Is there a gap in a chain of 4 species with biased exchange?

Each site of an infinite chain has the states |0⟩, |1⟩, |2⟩, |3⟩, and H = Σhᵢ, where hᵢ acts on 2 consecutive sites as P₁ + P₂ + P₃ + P₄ + P₅ + P₆ + (1/4)P₇, with orthogonal projectors on
P₁: |01⟩ − 2|10⟩
P₂: 2|02⟩ − |20⟩
P₃: 3|03⟩ − |30⟩
P₄: 3|12⟩ − |21⟩
P₅: |13⟩ − 2|31⟩
P₆: 3|23⟩ − |32⟩
P₇: the span of |22⟩, |33⟩
Bound Δ, the infimum of the positive spectrum over all finite defects and domain walls between zero-energy states.

All bounds are rounded outwards (lower ones down, upper ones up).

The moves conserve the counts N(1), N(2) and N(3). Up to period 3, the repeating patterns on which no term acts are 0 and 1.

Upper bounds. H maps a finite defect in such patterns only to other shapes and positions of it, and any positive level among these is at least Δ (z is the Bloch phase per step, tried at ±1). A search of hundreds of defects for low levels gave these examples:
- …000 3 000… only hops, in steps of 1. On it 10H = 10 − 3z − 3z⁻¹. At z = 1 this is 2/5.
- …000 1 000… only hops, in steps of 1. On it 5H = 5 − 2z − 2z⁻¹. At z = 1 this is 1/5.
- …111 03 111… reaches more than 1000 shapes. Keeping 3, 10, 40, 200, 1000 of them, always adding the narrowest neighbour (widths up to 3, 6, 21, 101, 501), and minimizing ⟨H²⟩/⟨H⟩, which ignores zero modes, gives Δ ≤ 0.456, 0.0661, 0.0415, 0.0415, 0.0415, the last at z = 1.

On 3 sites, h₁+h₂ splits the strings on which it acts into connected classes. Those with the lowest nonzero levels are:
001 010 100 (and 3 more with this spectrum): [[1,−2,0], [−2,5,−2], [0,−2,4]]/5, eigenvalues 0, 3/5, 7/5
013 031 103 130 301 310: [[4,−4,−4,0,0,0], [−4,17,0,0,−3,0], [−4,0,17,−3,0,0], [0,0,−3,3,0,−4], [0,−3,0,0,3,−4], [0,0,0,−4,−4,16]]/10, characteristic polynomial x(x − 2)(50x² − 100x + 21)², eigenvalues 0, (10 − √58)/10 (×2), (10 + √58)/10 (×2), 2
022 202 220 (and 1 more with this spectrum): [[21,−8,0], [−8,20,−8], [0,−8,9]]/20, characteristic polynomial 400x³ − 1000x² + 661x − 93, eigenvalues 0.192, 0.804, 1.50
033 303 330 (and 3 more with this spectrum): [[23,−6,0], [−6,20,−6], [0,−6,7]]/20, characteristic polynomial 400x³ − 1000x² + 689x − 107, eigenvalues 0.219, 0.863, 1.42
123 132 213 231 312 321: [[18,−3,−3,0,0,0], [−3,3,0,0,−4,0], [−3,0,3,−4,0,0], [0,0,−4,17,0,−3], [0,−4,0,0,17,−3], [0,0,0,−3,−3,2]]/10, characteristic polynomial x(x − 2)(20x² − 40x + 7)², eigenvalues 0, (10 − √65)/10 (×2), (10 + √65)/10 (×2), 2
222 (and 1 more with this spectrum): 1/2

Lower bounds. Let εₘ be the least nonzero level of m consecutive terms with open ends. Terms more than 1 apart commute, so their products are ≥ 0, and ‖h‖ ≤ 1. Squaring the block and adding its translates, as Knabe did, then gives Δ ≥ (mεₘ − 1)/(m − 1), which no length below makes positive. A semidefinite program also looks for a γ for which H² − γH splits into positive m-term pieces and positive distant products, so Δ ≥ γ.
m | largest matrix | εₘ ≥ | in the class of | unknowns in the program | γ | seconds
2 | 6 | 0.1923 | 022 | 8 | fails (≈ −0.61) | 0.03
3 | 24 | 0.0749 | 1123 | 116 | fails (≈ −0.11) | 0.1
4 | 60 | 0.0414 | 01123 | 1358 | fails (≈ −0.034) | 2
5 | 180 | 0.0166 | 011123 | – | not run | 0.3

So Δ ≤ 0.0415, and none of these lower bounds is positive.